Six-state clock model on the bcc lattice, with J₁, J₂, J₃ and J₄

The infinite bcc lattice consists of the integer points (x, y, z) with all three coordinates even or all odd, with metric R² = x² + y² + z². Each site has an angle φ that is a multiple of 60°, and H = Σ 2J cos(φᵢ − φⱼ), counting each pair once, with couplings labelled by symmetry class.

class | R² | example | pairs per site
1 | 3 | (0,0,0) to (1,1,1) | 4
2 | 4 | (0,0,0) to (2,0,0) | 3
3 | 8 | (0,0,0) to (2,2,0) | 6
4 | 11 | (0,0,0) to (3,1,1) | 12

Bound the ground-state energy per site, E₀, for (J₁, J₂, J₃, J₄) = (−20, 14, −20, −3), (3, −1, 2, 1) and (−2, 1, −1, 1).

With spatial averages C = ⟨2cos(φᵢ − φⱼ)⟩, the energy per site is E = 4J₁C₁ + 3J₂C₂ + 6J₃C₃ + 12J₄C₄. An inequality that holds in every state of a small cluster can be averaged over all the cluster's symmetry images. That makes it a linear constraint on these moments in any configuration, periodic or not. Below, a, b, c, … are the values on a cluster's sites, in order, and brackets give the classes of their pairs. Each step adds a constraint that the last optimum violates, and minimizes E again. The steps were picked from a wider search, with the final certificate known.

For (−20, 14, −20, −3), E = −80C₁ + 42C₂ − 120C₃ − 36C₄. Term by term, E ≥ −556 at the moments (C₁, C₂, C₃, C₄) = (2, −2, 2, 2).
On the triangle a (0,0,0), b (2,0,0), c (1,1,1) [ac, bc in class 1; ab in 2], with [ab] for 2cos(a − b), 2[ab] − 3[ac] − 3[bc] ≥ −8 in all 6³ states, so L₁ = 4 − 3C₁ + C₂ ≥ 0. It was −4 at the last optimum; now linear programming gives E ≥ −1348/3 at (2/3, −2, 2, 2).
On the triangle a (0,0,0), b (0,2,0), c (3,1,1) [ab in 2; ac, bc in 4], 2[ab] − 3[ac] − 3[bc] ≥ −8 in all 6³ states, so L₂ = 4 + C₂ − 3C₄ ≥ 0. It was −4; now E ≥ −1204/3 at (2/3, −2, 2, 2/3).
On the sites of L₂, 2[ab] − [ac] − [bc] ≥ −4 in all 6³ states, so L₃ = 2 + C₂ − C₄ ≥ 0. It was −2/3; now E ≥ −398 at (1, −1, 2, 1).
On the tetrahedron a (3,1,−1), b (0,0,0), c (0,2,0), d (3,1,1) [ad, bc in 2; ab, ac, bd, cd in 4], −[ab] − [ac] + [ad] + [bc] − [bd] − [cd] ≥ −4 in all 6⁴ states, so L₄ = 2 + C₂ − 2C₄ ≥ 0. It was −1; now E ≥ −388 at (2, 2, 2, 2).
The certificate is E + 388 = 24L₁ + 18L₄ + 8(2 − C₁) + 120(2 − C₃), in which no term is negative. From above, a search of periodic cells suggests φ = 0° everywhere. Per cell 2cos(φᵢ − φⱼ) sums to 8 over 4, 6 over 3, 12 over 6 and 24 over 12 pairs, which matches the optimum, so E₀ = −388.
Relative to the ordering energy (a uniformly random configuration’s energy minus this one’s), 388, the gap went 43%, 16%, 3.4%, 2.6%, 0, and dropping one constraint reopens it to 25% (L₁) or 2.6% (L₄). For general couplings the multipliers are 3J₂ + 6J₄ on L₁, −6J₄ on L₄, −4J₁ − 9J₂ − 18J₄ on (2 − C₁) and −6J₃ on (2 − C₃). Varying J₃ alone, the proof holds for J₃ ≤ 0.

For (3, −1, 2, 1), E = 12C₁ − 3C₂ + 12C₃ + 12C₄. With L₁ to L₄, E ≥ −78 at (−2, 2, −2, −2).
On (0,0,0), (3,1,1), (1,3,1) [bc in 3; ab, ac in 4], 3[ab] + 3[ac] + 2[bc] ≥ −8 in all 6³ states, so L₅ = 4 + C₃ + 3C₄ ≥ 0. It was −4; now E ≥ −62 at (−2, 2, −2, −2/3).
On (0,0,0), (2,2,0), (1,1,1) [ac, bc in 1; ab in 3], 2[ab] + 3[ac] + 3[bc] ≥ −8 in all 6³ states, so L₆ = 4 + 3C₁ + C₃ ≥ 0. It was −4; now E ≥ −46 at (−2/3, 2, −2, −2/3).
On (2,0,0), (0,2,0), (0,0,2) [all pairs in class 3], [ab] + [ac] + [bc] ≥ −3 in all 6³ states, so L₇ = 1 + C₃ ≥ 0. It was −1; now E ≥ −42 at (−1, 2, −1, −1).
On (0,0,0), (2,0,0), (0,2,0) [ab, ac in 2; bc in 3], −3[ab] − 3[ac] + 2[bc] ≥ −8 in all 6³ states, so L₈ = 4 − 3C₂ + C₃ ≥ 0. It was −3; now E ≥ −39 at (−1, 1, −1, −1).
On a (1,1,−1), b (−2,0,0), c (0,2,0), d (1,−1,1), e (0,0,2), add these lines, whose means follow the arrows:
  2([ac] + [de]) → 4C₁
  2([ad] + [ce]) + [bc] + [be] → 6C₃
  2([ae] + [cd]) + [ab] + [bd] → 6C₄
Over 6⁵ states the least sum is −8, so L₉ = 4 + 2C₁ + 3C₃ + 3C₄ ≥ 0. It was −4; now E ≥ −30 at (−2, 2, 2, −2).
The certificate is E + 30 = 4L₉ + 4(2 + C₁) + 3(2 − C₂). Take φ = 300° where x ≡ 0 mod 2; otherwise φ = 120° (2-site cell). Per cell 2cos(φᵢ − φⱼ) sums to −16 over 8, 12 over 6, 24 over 12 and −48 over 24 pairs, which matches the optimum, so E₀ = −30.
Relative to the ordering energy, 30, the gap went 160%, 107%, 53%, 40%, 30%, 0, and dropping one constraint reopens it to 30% (L₉). The simpler choice of φ = 0° everywhere has moments (2, 2, 2, 2), so the certificate's nonzero terms are L₉ = 20 and 2 + C₁ = 4, and it lies 4·20 + 4·4 = 96 above the lower bound.

For (−2, 1, −1, 1), E = −8C₁ + 3C₂ − 6C₃ + 12C₄. With L₁ to L₉, E ≥ −142/3 at (2/3, −2, 2, −2).
On the rectangle a (2,0,0), b (0,2,0), c (1,−1,1), d (−1,1,1) [ac, bd in 1; ab, cd in 3; ad, bc in 4], −4[ab] − 3[ac] + 3[ad] + 3[bc] − 3[bd] − 2[cd] ≥ −12 in all 6⁴ states, so L₁₀ = 2 − C₁ − C₃ + C₄ ≥ 0. It was −8/3; now E ≥ −82/3 at (2/3, −2, 0, −4/3).
On the sites of L₄, [ab] + [ac] + [ad] + [bc] + [bd] + [cd] ≥ −4 in all 6⁴ states, so L₁₁ = 2 + C₂ + 2C₄ ≥ 0. It was −8/3; now E ≥ −146/7 at (10/7, 2/7, −4/7, −8/7).
On a (0,0,0), b (2,0,0), c (0,2,0), d (2,2,0), e (1,1,1), f (1,1,3), add:
  −2([ae] + [be] + [ce] + [de]) → −8C₁
  2([ab] + [ac] + [bd] + [cd]) − 3[ef] → 5C₂
  2([ad] + [bc]) → 4C₃
  3([af] + [bf] + [cf] + [df]) → 12C₄
Over 6⁶ states the least sum is −14, so L₁₂ = 14 − 8C₁ + 5C₂ + 4C₃ + 12C₄ ≥ 0. It was −12; now E ≥ −138/7 at (6/7, −10/7, 6/7, −2/7).
On a (1,1,−1), b (0,0,0), c (2,0,0), d (0,2,0), e (2,2,0), f (1,1,1), g (1,1,3), add:
  −2([ab] + [ac] + [ad] + [ae]) − 4([bf] + [cf] + [df] + [ef]) → −24C₁
  4([bc] + [bd] + [ce] + [de]) + 3[af] − 3[fg] → 16C₂
  4([be] + [cd]) → 8C₃
  4([bg] + [cg] + [dg] + [eg]) → 16C₄
Over 6⁷ states the least sum is −28, so L₁₃ = 7 − 6C₁ + 4C₂ + 2C₃ + 4C₄ ≥ 0. It was −23/7; now E ≥ −115/6 at (7/12, −1/3, 7/12, −5/6).
The certificate is E + 115/6 = (59/9)L₁₀ + (37/18)L₁₁ + (1/18)L₁₂ + (1/6)L₁₃. Take φ = 300° where x + y + z ≡ 0, 1 mod 4; otherwise φ = 120° (4-site cell). Per cell 2cos(φᵢ − φⱼ) sums to 0 over 16, −24 over 12, 48 over 24 and 0 over 48 pairs, and the moments are (0, −2, 2, 0), so −115/6 ≤ E₀ ≤ −18. The gap, (1/18)·12 + (1/6)·3 = 7/6, comes from L₁₂ = 12 and L₁₃ = 3. The search did not close it.
Relative to the ordering energy, 18, the gap went 163%, 52%, 16%, 9.5%, 6.5%, and dropping one constraint widens it to 111% (L₁₀), 46% (L₁₁), 7.8% (L₁₂) or 9.5% (L₁₃). The simpler choice of φ = 300° where x ≡ 0 mod 2; otherwise φ = 120° (2-site cell) has moments (−2, 2, 2, −2), so the certificate's nonzero terms are L₁₂ = 24 and L₁₃ = 23, and it lies (1/18)·24 + (1/6)·23 = 31/6 above the lower bound.

The searches whose results were kept took 0.4 s.